Two-electron density-matrix bounds for triplet OF⁺, (12e, 8o)

The bond length is set to 1.21 Å. H is the Coulomb Hamiltonian of 12 electrons in the 8 natural orbitals of a ³A₂ CASSCF/cc-pVTZ solution, with 2 inner orbitals (2 a₁) kept full. This finite model is defined by its integrals in double precision, and its lower bounds say nothing about the continuum.

Orbitals (C2v labels; main atomic weights):
1 (a₁): mainly s (σ); F 2s 82%, O 2s 16%
2 (a₁): σ on O; O 2s 76%, F 2s 11%
3 (b₁), 4 (b₂): π; F 2p 78%, O 2p 21%
5 (a₁): σ; F 2p 55%, O 2p 41%
6 (b₁), 7 (b₂): π*; O 2p 77%, F 2p 22%
8 (a₁): σ*; O 2p 45%, F 2p 35%

The determinant Φ with occupations |22222110⟩ and unpaired spins up lies at −173.7332 hartree. E is H's lowest triplet eigenvalue, in millihartree (mEh) from there, and −E will be called the correlation energy. How closely does each positivity condition bound E, and what does it forbid?

Energy bounds are rounded outwards (lower ones down, upper ones up). The gaps and percentages that follow come from the printed numbers, and are rounded down where marked ≥.

⟨H⟩ is linear in the one- and two-electron density matrices (the moments), so its minimum under conditions that every state obeys is a lower bound, here certified in interval arithmetic. The minimizing moments are called the optimum. With annihilators a, occupations n = a†a and their total N, ⟨B†B⟩ ≥ 0 for any linear combination B of monomials aa (D), a†a† (Q) or a†a (G). For aaa (T1) or a†aa (T2), the three-electron terms cancel in ⟨B†B + BB†⟩ ≥ 0. With S_z = S = 1, the sum rules are ⟨X(N↑ − 7)⟩ = ⟨X(N↓ − 5)⟩ = ⟨XS₊⟩ = 0 for X = 1 or a†a. They fix 21 ↑↑, 35 ↑↓ and 10 ↓↓ electron pairs, and 0, 3 and 3 hole pairs. The 876 distinct moments fill blocks of these sizes.
operators | A₁ | A₂ | B₁ | B₂
D, Q, ΔS_z = 0 | 24 | 8 | 16 | 16
D, Q, ΔS_z = ±1 | 8 | 4 | 8 | 8
G, ΔS_z = 0 | 48 | 16 | 32 | 32
G, ΔS_z = ±1 | 24 | 8 | 16 | 16
T1, ΔS_z = ±1/2 | 64 | 48 | 56 | 56
T1, ΔS_z = ±3/2 | 12 | 16 | 14 | 14
T2, ΔS_z = ±1/2 | 224 | 144 | 184 | 184
T2, ΔS_z = ±3/2 | 64 | 48 | 56 | 56

H couples Φ by V = 238 mEh to a function with occupations |22121211⟩ that lies Δ = 1568 above it, so those two alone reach about Δ/2 − √(V² + Δ²/4) = −35. Full CI (96 ³A₂ functions) gives a state Ψ with the leading weights |22222110⟩ 0.944, |22121211⟩ 0.014, |22211121⟩ 0.014, |22220112⟩ 0.011, |22112220⟩ 0.0088, |21222111⟩ 0.0022 and occupations 1.999, 1.996, 1.974, 1.974, 1.945, 1.026, 1.026, 0.061. Ψ proves E ≤ −107.120 and is numerically exact, so a lower bound's gap to that is its own slack. Among cheaper upper bounds, CISD (47 functions) gives −99.7 and CISDT (84 functions) gives −106.02, with excitations counted by orbital occupations.

In the ladder, Pauli caps each spin orbital at one electron. An eigenvalue is the least value of a condition's mean square over B with coefficients of norm 1, and the last column has those below −10⁻⁵ of the next two conditions, at each optimum.
conditions | E ≥ | gap | gap over −E | seconds | eigenvalues
D | −18235 | 18127.88 | 16923% | 0.3 | Q −4.7, G −29
D+Pauli | −14080 | 13972.88 | 13044% | 0.3 | Q −1.0, G −8.5
DQ | −426 | 318.88 | 298% | 0.4 | G −0.60, T1 −0.28
DG | −129.3 | 22.18 | 21% | 0.6 | Q −0.033, T1 −0.015
DQG | −110.55 | 3.43 | 3.2% | 0.6 | T1 −0.0011, T2 −0.0023
DQG+T1 | −110.15 | 3.03 | 2.8% | 1.1 | T2 −0.0021
DQG+T2 | −107.469 | 0.349 | 0.33% | 7.2 | –
DQG+T1+T2 | −107.469 | 0.349 | 0.33% | 7.5 | –

D alone lets orbital 2 [σ on O] hold 5.66 electrons, and Pauli closes 23% of the D gap.

The D+Pauli optimum violates Q, for example on orbitals 1 [mainly s (σ)], 2 [σ on O] and 5 [σ]. Take B₁ = a†₁↑a†₂↑ and B₂ = a†₂↑a†₅↑.
rounded mean of | Ψ | D+Pauli
B₁†B₁ = (1−n₁↑)(1−n₂↑) = 1 − n₁↑ − n₂↑ + n₁↑n₂↑ | 0.000 | 2.593
B₂†B₂ = (1−n₂↑)(1−n₅↑) = 1 − n₂↑ − n₅↑ + n₂↑n₅↑ | 0.000 | 0.810
B₁†B₂ = (1 − n₂↑)a†₅↑a₁↑ | 0.000 | −2.520
In the last column the cross term's size exceeds the Cauchy–Schwarz limit √(2.593×0.810) = 1.449. For B = B₁ + B₂, ⟨B†B⟩ = 2.593 + 0.810 − 2×2.520 = −1.637, against 0.000 in Ψ. In all, Q closes 98% of the D+Pauli gap. Imposing this 2×2 block alone gives E ≥ −14037, or 0.3% of the gain from Q. All of Q on these 3 orbitals gives E ≥ −12953, or 8.3% of that gain.

The DQ optimum violates G, for example on orbitals 3 [π], 5 [σ], 6 [π*] and 8 [σ*]. Take B₁ = a†₆↓a₃↓, B₂ = a†₅↑a₈↑ and B₃ = a†₅↓a₈↓.
rounded mean of | Ψ | DQ
B₁†B₁ = n₃↓(1−n₆↓) = n₃↓ − n₃↓n₆↓ | 0.973 | 0.832
B₂†B₂ = (1−n₅↑)n₈↑ = n₈↑ − n₅↑n₈↑ | 0.030 | 0.137
B₃†B₃ = (1−n₅↓)n₈↓ = n₈↓ − n₅↓n₈↓ | 0.024 | 0.136
B₁†B₂ = a†₃↓a₆↓a†₅↑a₈↑ = a†₃↓a†₅↑a₈↑a₆↓ | −0.090 | −0.333
B₁†B₃ = a†₃↓a₆↓a†₅↓a₈↓ = a†₃↓a†₅↓a₈↓a₆↓ | −0.075 | −0.333
B₂†B₃ = a†₈↑a₅↑a†₅↓a₈↓ = −a†₅↓a†₈↑a₈↓a₅↑ | 0.015 | 0.001
For B = B₁ + B₂ + B₃, the last column gives ⟨B†B⟩ = 0.832 + 0.137 + 0.136 − 2×0.333 − 2×0.333 + 2×0.001 = −0.225, against 0.727 in Ψ. In all, G closes 99% of the DQ gap. Imposing this 3×3 block alone gives E ≥ −406, or 6.3% of the gain from G. All of G on these 4 orbitals gives E ≥ −299.2, or 40% of that gain.

The DG optimum violates Q, for example on orbitals 5 [σ] and 8 [σ*]. For B = a†₅↑a†₈↑, B†B = (1−n₅↑)(1−n₈↑) = 1 − n₅↑ − n₈↑ + n₅↑n₈↑ has the rounded mean 0.000 in Ψ, but −0.013 in that optimum. In all, Q closes 85% of the DG gap. Imposing this inequality alone gives E ≥ −127.3, or 11% of the gain from Q. All of Q on these 2 orbitals gives E ≥ −126.69, or 14% of that gain.

The DQG optimum violates T1, for example on orbitals 4 [π] and 6, 7 [π*]. For B = a₇↓a₆↓a₄↓ (braces are anticommutators), {B†, B} = n₄↓n₆↓n₇↓ + (1−n₄↓)(1−n₆↓)(1−n₇↓) = 1 − n₄↓ − n₆↓ − n₇↓ + n₄↓n₆↓ + n₄↓n₇↓ + n₆↓n₇↓ has the mean 0.0003 in Ψ, but −0.0002 in that optimum. In all, T1 closes 12% of the DQG gap. Imposing this inequality alone gains next to nothing. All of T1 on these 3 orbitals gains next to nothing.

The DQG optimum violates T2, for example on orbitals 3 [π], 5 [σ], 6 [π*] and 8 [σ*]. Take B₁ = a†₈↑a₅↓a₃↓ and B₂ = a†₃↑a₆↓a₃↓.
rounded mean of | Ψ | DQG
{B₁†, B₁} = n₃↓n₅↓(1−n₈↑) + (1−n₃↓)(1−n₅↓)n₈↑ = n₈↑ + n₃↓n₅↓ − n₃↓n₈↑ − n₅↓n₈↑ | 0.94476 | 0.94017
{B₂†, B₂} = (1−n₃↑)n₃↓n₆↓ + n₃↑(1−n₃↓)(1−n₆↓) | 0.00032 | 0.00011
{B₁†, B₂} = [n₃↓ + (1−n₃↓)]a†₃↑a†₅↓a₈↑a₆↓ = a†₃↑a†₅↓a₈↑a₆↓ | 0.01577 | 0.01765
In the last column the cross term's size exceeds the Cauchy–Schwarz limit √(0.94017×0.00011) = 0.01017. For B = B₁ − 36B₂, ⟨B†B + BB†⟩ = 0.94017 + 1296×0.00011 − 72×0.01765 = −0.18807, against 0.22404 in Ψ. In all, T2 closes 90% of the DQG gap. Imposing this 2×2 block alone gains next to nothing. All of T2 on these 4 orbitals gives E ≥ −110.53, or 0.6% of the gain from T2.

T2 closes 88% of the DQG+T1 gap. Its eigenvalue −0.0021 at that optimum belongs to B = 0.48 n₈↓a₅↓ + 0.33 a†₆↓a₈↓a₃↓ − 0.33 a†₇↓a₈↓a₄↓ + 0.30 a†₈↑a₈↓a₅↑ − 0.24 n₅↑a₅↓ + …

The optima's moments, here and above, are uncertified. In this selection, n with no arrow counts both spins, and S is an orbital's spin.
rounded mean of | Ψ | DQG+T1+T2 | DQG+T1 | DQG | DQ
n₁ | 1.999 | 1.999 | 1.999 | 1.999 | 2.000
n₂ | 1.996 | 1.996 | 1.995 | 1.995 | 1.982
n₃, n₄ | 1.974 | 1.973 | 1.971 | 1.971 | 1.833
n₅ | 1.945 | 1.944 | 1.940 | 1.941 | 1.727
n₆, n₇ | 1.026 | 1.026 | 1.028 | 1.029 | 1.168
n₈ | 0.061 | 0.062 | 0.066 | 0.066 | 0.291
a†₈↑a†₈↓a₅↓a₅↑ | −0.102 | −0.105 | −0.107 | −0.109 | −0.334
a†₈↑a†₈↓a₂↓a₂↑ | −0.027 | −0.027 | −0.030 | −0.030 | −0.027
a†₈↑a†₈↓a₃↓a₃↑ | −0.017 | −0.017 | −0.018 | −0.019 | −0.012
S₆·S₇ | 0.240 | 0.240 | 0.239 | 0.239 | 0.193
S₅·S₈ | −0.022 | −0.021 | −0.024 | −0.023 | −0.002

So −107.469 ≤ E ≤ −107.120. CISD provably holds at least 99.7/110.55 ≥ 90.1% of the correlation energy by DQG, and 99.7/107.469 ≥ 92.7% by DQG+T1+T2.